A moment hierarchy for spins 1/2 on a polyhedron of 26 triangles and 3 quadrilaterals

All 18 sites have spin s = 1/2. H = Σ J Sᵢ·Sⱼ over 45 bonds:
J = 1 on the path 1–2–…–18, 1–4, 1–12, 1–18, 2–9, 2–11, 2–12, 3–6, 3–9, 4–6, 4–18, 5–7, 5–17, 5–18, 6–8, 6–9, 7–15, 8–10, 8–14, 8–15, 9–11, 10–14, 11–13, 12–16, 12–18, 13–16, 14–16, 15–17, 16–18
It has 262,144 states and 12 site symmetries. Enclose its ground-state energy E₀.

Bounds are rounded outwards (lower ones down, upper ones up). Gaps and percentages come from the printed bounds.

Luttinger–Tisza. As a matrix, J + diag(μ) ⪰ 0 for μ = 2.41 on {1,3,7,10,13,17}, 2.8 on {2,4,5,11,14,15} and 2.53 on {6,8,9,12,16,18}. Then H + ½Σ μSᵢ² is a sum of squares, and E₀ ≥ −½Σ μ s(s+1) = −½(6×2.41×0.75 + 6×2.8×0.75 + 6×2.53×0.75) ≥ −17.4150. With s² instead, unentangled states have ⟨H⟩ ≥ −5.8050.

Or split H into solvable pieces and their symmetry images, and add up the minima. S(A) sums the spins on the sites A:
  (1/4) S₂·S(1,3,11) ≥ −(1/4)×(1/2)×(3/2 + 1) = −5/16 [6 images]
  (3/8) S(1,2,12)² ≥ (3/8)×(1/2)×(3/2) = 9/32 [12 images]
  (1/8) S(1,12,18)² ≥ (1/8)×(1/2)×(3/2) = 3/32; likewise S(3,6,9)², S(6,7,8)², S(8,9,10)², S(12,13,16)² and S(16,17,18)²
  (1/8) S(2,9,11)² ≥ (1/8)×(1/2)×(3/2) = 3/32; likewise S(2,11,12)², S(4,5,6)², S(4,5,18)², S(8,14,15)² and S(14,15,16)²
  (3/8) S(6,8,9)² ≥ (3/8)×(1/2)×(3/2) = 9/32; likewise S(12,16,18)²
Pairs in several pieces get their full J: 3/4 + 1/4 = 1 on 1–2, 1–12, 2–9, 6–8; 4×1/4 = 1 on 2–11 (and pairs equivalent by symmetry). Subtract the squares' s(s+1) terms, (81/4)×(3/4) = 243/16. So E₀ ≥ −6×5/16 + 12×9/32 + 6×3/32 + 6×3/32 + 2×9/32 − 243/16 = −12. Luttinger–Tisza's optimum would make 0.375 S(6,8,9)² ≈ 0.00, below its minimum.

Singlets on 1–2, 3–6, 4–18, 5–17, 7–15, 8–14, 9–10, 11–13, 12–16 give E₀ ≤ −9×0.75 = −6.75.

Matrix-product states of spin 0 keeping 10, 30, 100 and 126 multiplets (2 s) certify E₀ ≤ −9.2409, −9.4697, −9.4945 and −9.4945. From below, minimize ⟨H⟩ over moments that obey ⟨O†O⟩ ≥ 0 for O in a growing span of operators, and two commutator conditions that any ground state meets. Quadratics are Sᵢ·Sⱼ, Sᵢ×Sⱼ and the symmetric traceless tensors SᵢᵃSⱼᵇ. Gaps are relative to the best trial energy, −9.4945:
  the identity and the 18 spins, which is Luttinger–Tisza with the best μ (20 moments, <0.1 s): E₀ ≥ −17.3921, gap 83%
  + quadratics on the 45 bonds (242 moments, 0.1 s): E₀ ≥ −10.3879, gap 9.4%
  + quadratics on 114 pairs within distance 2 (815 moments, 1 s): E₀ ≥ −10.1930, gap 7.4%
  + quadratics on all 153 pairs (854 moments, 2 s): E₀ ≥ −10.0642, gap 6.0%
  + ⟨[H, Sᵢ·Sⱼ×Sₖ]⟩ = 0 (854 moments, 2 s): E₀ ≥ −10.0412, gap 5.8%
  + ⟨[O†, [H, O]]⟩ ≥ 0 (854 moments, 9 s): E₀ ≥ −9.9567, gap 4.9%
So −0.55315 ≤ E₀/18 ≤ −0.52747. Entanglement gains at least −5.805 + 9.4945 = 3.6895, and the enclosure's width, 0.4622, is 13% of that.

The quadratics gain 7.3279 in reaching −10.0642. That bound falls to −10.2242 (2% of the gain lost) without Sᵢ·Sⱼ, falls to −10.2089 (2% of the gain lost) without Sᵢ×Sⱼ and falls to −10.0874 (under 1% of the gain lost) without the tensors.

Uncertified mean ⟨Sᵢ·Sⱼ⟩ in the last relaxation (trial state in brackets), for 66 of the 153 pairs:
  distance 1: −0.337 (−0.312) on 12 pairs like 1–2, −0.198 (−0.202) on 12 pairs like 1–12, −0.110 (−0.083) on 12 pairs like 2–9, −0.281 (−0.319) on 3 pairs like 2–11, −0.228 (−0.228) on 6 pairs like 6–8
  distance 2: 0.174 (0.176) on 3 pairs like 1–3, 0.157 (0.158) on 12 pairs like 1–5
  distance 3: −0.084 (−0.076) on 6 pairs like 1–7
The pieces' gap of 26% arises as the trial state's unrounded correlations give 0.25 S₂·S(1,3,11) ≈ −0.24 against −0.3125, 0.375 S(1,2,12)² ≈ 0.40 against 9/32, 0.125 S(1,12,18)² ≈ 0.12 against 3/32, 0.125 S(2,9,11)² ≈ 0.16 against 3/32 and 0.375 S(6,8,9)² ≈ 0.33 against 9/32.

With ⟨H⟩ at most the trial energy, quadratics and commutators certify that in any ground state ⟨Sᵢ·Sⱼ⟩, averaged over the 12 pairs like 2–9, is in [−0.245, 0], out of [−0.75, 0.25]. Likewise S(S+1) ≤ 2.7, so the total spin is at most 1.